Rotational levels of ¹³⁸Ba⁷⁹Br up to J = 80

For the ²Σ⁺ state of ¹³⁸Ba⁷⁹Br, with electron spin ignored, let ρ = r/(2.894 Å) > 0 be the scaled bond length and z = 1 − 1/ρ. At rotational quantum number J, in cm⁻¹,

H_J = 0.0401(−d²/dρ² + J(J + 1)/ρ²) + V, V = 221600z² − 287000z³ − 334000z⁴ − 118000z⁵ + 22000000z⁶.

The constant B = 0.0401 belongs to the reduced mass 50.194 u. V was fitted to CCSD(T)/def2-TZVPP energies from 2.63 to 3.24 Å (rms error 0.8 cm⁻¹ about its unrounded minimum) and made to keep a single well outside that range; the rounded numbers define H_J.

Bound the lowest eigenvalue E(J) for J ≤ 80, and the rotational constant B₀ = 0.0401⟨1/ρ²⟩ of the J = 0 state. All claims are about this model, not about experiment.

Bounds, including the coefficients of linear ones, the range of B₀'s percentage change and any figure marked "at least", are rounded outwards (lower ones down, upper ones up). Gaps and percentages come from the printed numbers.

By Sturm's theorem V ≥ 180900z² for all z < 1. The right side is Kratzer's potential, 180900/ρ² − 361800/ρ + 180900. Its 1/ρ² term joins the centrifugal one, leaving a Coulomb problem at any J. With g = 180900/0.0401 = 4511221.95 and n = ½ + √(g + (J + ½)²),

E(J) ≥ 180900·(1 − g/n²).

At J = 0, n = 2124.463793 and E ≥ 85.1; at J = 80, n = 2125.988696 and E ≥ 344.4. The curve 181000(z − 0.0004)² − 1, also under V and with its own g = 4513715.71, gives a lower bound β on the next level when n is raised by 1.

Trial functions ρ^p exp(−bρ) have rational moments. For J = 0 take p = 2348 and b = 2346, so that (4696 − k)⟨zᵏ⁺¹⟩ = (4 − 2k)⟨zᵏ⟩ + k⟨zᵏ⁻¹⟩ and ⟨z⟩ = 0.000852, ⟨z²⟩ = 0.000213355, ⟨z³⟩ = 3.629×10⁻⁷, ⟨z⁴⟩ = 1.36×10⁻⁷, ⟨z⁵⟩ = 1.93×10⁻¹⁰ and ⟨z⁶⟩ = 1.45×10⁻¹⁰. The kinetic energy is 0.0401·2346²/4695 = 47.0072 and ⟨V⟩ = 47.2796 − 0.1042 − 0.0455 − 2×10⁻⁵ + 0.0032. The sum ε, rounded up below, is an upper bound, and with the variance σ² Temple's lower bound is ε − σ²/(β − ε).

J | Kratzer's bound | p | b | ε | σ² | β | Temple's bound
0 | 85.1 | 2348 | 2346 | 94.141 | 4.78 | 254.1 | 94.110
20 | 101.9 | 2348.15 | 2346 | 110.957 | 4.77 | 270.9 | 110.926
40 | 150.8 | 2346.7 | 2344 | 159.789 | 4.80 | 319.6 | 159.758
60 | 231.6 | 2343.5 | 2340 | 240.594 | 4.85 | 400.3 | 240.563
80 | 344.4 | 2344.7 | 2340 | 353.302 | 4.81 | 512.8 | 353.271

At J = 80 the gap between the bounds, relative to the rotational energy 259.2, is 3.4% with Kratzer's curve (200 ms) and 0.012% with Temple's (70 ms, given β). Mixing in the powers ρ^(p−2) to ρ^(p+2) gives [353.293111, 353.293118], or 2.7×10⁻⁶% (4 ms, given β, p and b), and with ρ^(p−4) to ρ^(p+4) the gap is 3.9×10⁻⁷% (7 ms). Those nine functions give 94.131801 ≤ E(0) ≤ 94.131802, 110.947808 ≤ E(20) ≤ 110.947809, 159.779756 ≤ E(40) ≤ 159.779757, 240.585046 ≤ E(60) ≤ 240.585047 and 353.293116 ≤ E(80) ≤ 353.293117.

H_J is linear in λ = J(J + 1), so E is a minimum of linear functions and concave in λ. It lies above the chord from λ = 0 to 6480, and below the line given by the J = 0 trial function, whose ⟨1/ρ²⟩ is 4692²/(4696·4695). For all 81 values of J at once,

94.131 + 0.039994λ ≤ E(J) ≤ 94.141 + 0.0400403λ.

At J = 40 (λ = 1640) this reads 159.72116 ≤ E ≤ 159.807092. The chord loses 0.059 there, against 9.0 for Kratzer's curve.

B₀ is the slope at λ = 0, so it lies between the slopes of the chords on either side. The operator is just as well defined for the unphysical λ = ±¼. Thirteen functions give E ≥ 94.12179098195 at λ = −¼, E ≤ 94.13180127434 at 0 and E ≥ 94.14181156580 at ¼, so 0.0400411658 ≤ B₀ ≤ 0.0400411696. Zero-point motion thus changes the rotational constant of ¹³⁸Ba⁷⁹Br by −0.1468% to −0.1467%. Dunham's first-order estimate, with ω = 2√(0.0401·221600) and a₁ = −287000/221600 − 2, is B + 3B²(1 + a₁)/ω = 0.040041274, too high by at least 1.0×10⁻⁷.

Concavity also makes the rigid rotor E(0) + B₀λ an upper bound. Its certified excess, beside the usual centrifugal estimate (0.0401²/221600)λ², is:

J | excess | estimate
20 | [0.0012816, 0.0012853] | 0.00128002
40 | [0.0195559, 0.0195642] | 0.0195167
60 | [0.097420, 0.097437] | 0.097203
80 | [0.305438, 0.305466] | 0.304698

At J = 80 the estimate is too low by at least 0.00074.

Gaps and ratios use the printed bounds unless stated. Intermediate decimals and uncertified values are each rounded from full precision.